Ground-state bootstrap of a double well coupled to two harmonic modes

On the whole of ℝ³, with ħ = 1, H = ½(p_x² + p_y² + p_z²) + V and
  V = 0.25(x² − 3)² + 0.25x + y² + 3x²y² + 2(z − x²/4)².
Bound the ground energy E₀ on both sides.

Bounds, including derived ones, are rounded outwards (lower ones down, upper ones up). Widths, growth factors and percentages come from the printed numbers, and keep two significant digits.

Expanded, V = 0.375x⁴ + 3x²y² − x²z − 1.5x² + y² + 2z² + 0.25x + 2.25. The ground state is invariant under y → −y. The partial derivatives of V are
  V_x = 1.5x³ + 6xy² − 2xz − 3x + 0.25
  V_y = 6x²y + 2y
  V_z = −x² + 4z
Stationarity, ⟨[H, O]⟩ = 0, gives
  O = xp_x: ⟨p_x²⟩ = 1.5⟨x⁴⟩ + 6⟨x²y²⟩ − 2⟨x²z⟩ − 3⟨x²⟩ + 0.25⟨x⟩
  O = yp_y: ⟨p_y²⟩ = 6⟨x²y²⟩ + 2⟨y²⟩
  O = zp_z: ⟨p_z²⟩ = −⟨x²z⟩ + 4⟨z²⟩
  O = p_x: 1.5⟨x³⟩ + 6⟨xy²⟩ − 2⟨xz⟩ − 3⟨x⟩ + 0.25 = 0
  O = p_z: −⟨x²⟩ + 4⟨z⟩ = 0
So E₀ = ⟨ε⟩, with ε = 1.125x⁴ + 9x²y² − 2.5x²z − 3x² + 2y² + 4z² + 0.375x + 2.25.

Every state has ⟨O†O⟩ ≥ 0, and the ground state also has ⟨O†[H, O]⟩ ≥ 0, as O cannot lower its energy. For O = ∂_x + W, with a polynomial W, these are ⟨P⟩ ≥ 0 and ⟨N⟩ ≥ 0, where
  P = xV_x + W² − W_x, N = ½V_xx − 2WV_x + 0.5|∇W|², and likewise in the other variables.

From below:
  O = ∂_x + 0.5 + 0.2x − 0.2x²: P₁ = 1.54x⁴ + 6x²y² − 0.08x³ − 2x²z − 3.16x² + 0.85x + 0.05
  O = ∂_y + 1.4y − 0.1xy: P₂ = 6.01x²y² − 0.28xy² + 3.96y² + 0.1x − 1.4
  O = ∂_z + 2z − 0.5x²: P₃ = 0.25x⁴ − 3x²z + 8z² − 2
  ε − 0.5P₁ − 0.5P₂ − 0.5P₃ = 0.23x⁴ + 2.995x²y² + 0.04x³ + 0.14xy² − 1.42x² + 0.02y² − 0.1x + 3.925
This equals 1.6 + Σ vᵀGv, where the positive pivots of G's Gaussian elimination show that it is a sum of squares:
  v = (x², x, 1), G = [0.23, 0.02, −0.715; 0.02, 0.01, −0.05; −0.715, −0.05, 2.325], pivots ≈ 0.23, 0.0083, 0.084
  v = (xy, y), G = [2.995, 0.07; 0.07, 0.02], pivots ≈ 3.0, 0.018
Hence E₀ ≥ 1.6.

From above:
  O = ∂_x + 3.4x: N₄ = −10.2x⁴ − 40.8x²y² + 13.6x²z + 22.65x² + 3y² − 1.7x − z + 4.28
  O = ∂_y + 3.9y: N₅ = −46.8x²y² + 3x² − 15.6y² + 8.605
  O = ∂_z + 2z: N₆ = 4x²z − 16z² + 4
  −ε − 0.111N₄ − 0.15N₅ − 0.252N₆ − 0.016V_x − 0.039V_z = 0.0072x⁴ + 2.5488x²y² − 0.024x³ − 0.0176x²z − 0.096xy² + 0.07485x² + 0.032xz + 0.007y² + 0.032z² − 0.1383x − 0.045z − 5.02783
This equals −5.17 + Σ vᵀGv:
  v = (z, x², x, 1), G = [0.032, −0.0088, 0.016, −0.0225; −0.0088, 0.0072, −0.012, 0.007; 0.016, −0.012, 0.06085, −0.06915; −0.0225, 0.007, −0.06915, 0.14217], pivots ≈ 0.032, 0.0048, 0.041, 0.048
  v = (xy, y), G = [2.5488, −0.048; −0.048, 0.007], pivots ≈ 2.5, 0.0061
Hence E₀ ≤ 5.17.

Give weight 1 to x and y and weight 2 to z and each momentum. Both conditions, for all O up to a total weight, and stationarity, for products of two such O, form a semidefinite program in the moments. Its least and greatest ⟨H⟩ bound E₀, and its duals are checked exactly. The width between the bounds is relative to the zero-point energy, E₀ − min V ≈ 4.15.

constraints | free moments | lower | upper | width | seconds
⟨V⟩ with position moments only | 13 | −0.4382 | none | — | 0.03
weight 2, without ⟨O†[H, O]⟩ ≥ 0 | 11 | 1.74 | none | — | 0.04
weight 2 (10 operators) | 14 | 1.74 | 4.88 | 0.76 | 0.07
weight 3 (22 operators) | 39 | 3.658 | 4.27 | 0.15 | 0.2
weight 4 (49 operators) | 78 | 3.71383 | 3.748 | 0.0082 | 1
weight 5 (91 operators) | 163 | 3.714273 | 3.71440 | 3.1×10⁻⁵ | 19
weight 6 (168 operators) | 268 | 3.71428302 | 3.71428324 | 5.3×10⁻⁸ | 220

Trial states give E₀ ≤ 3.89 (Hartree product) and E₀ ≤ 3.71428324 (24 oscillator states a variable). The bootstrap's upper bound passes the first at weight 4.

With constraints left out at weight 4, each bound's distance from the opposite end of the best interval, [3.71428302, 3.71428324], grows by the factor in brackets:

restriction | lower | upper
no product of two momenta | 3.7096 (×10) | 3.90 (×5.5)
no O above weight 2 mixes variables | 3.58 (×300) | 4.35 (×19)
no O above weight 2 mixes three variables | 3.71373 (×1.2) | 3.751 (×1.1)
⟨O†O⟩ only without momenta | 3.10 (×1400) | 4.14 (×13)
no O of weight 4 acts on z | 3.7121 (×4.8) | 3.85 (×4.0)

The same constraints bound other means. The further columns are uncertified.

mean of | certified at weight 4 | a loose optimum at weight 2, without ⟨O†[H, O]⟩ ≥ 0 | Hartree product state
x | [−1.00, −0.88] | −0.030 | −0.93
z | [0.373, 0.390] | 0.76 | 0.35
x² | [1.494, 1.557] | 3.03 | 1.39
y² | [0.1714, 0.1768] | 0.35 | 0.16
z² | [0.437, 0.449] | 0.82 | 0.37
x²y² | [0.2008, 0.2082] | 0.00031 | 0.22
y²z² | [0.06793, 0.06881] | not fixed | 0.058
xz | [−0.502, −0.455] | −0.064 | −0.32
x⁴ | [3.89, 4.10] | 9.16 | 3.22

The covariance of x² and y² is in [−0.075, −0.047], so they are anticorrelated. The variance of x is at least 0.494, so the dipole sum rule makes its polarizability at least 4 × 0.494² ≥ 0.976. A Gaussian with variances 0.24, 0.15 and 0.25, centred at (−1.2, 0, 0.4), gives E₀ ≤ 3.959, above the best upper bound by 5.9% of the zero-point energy.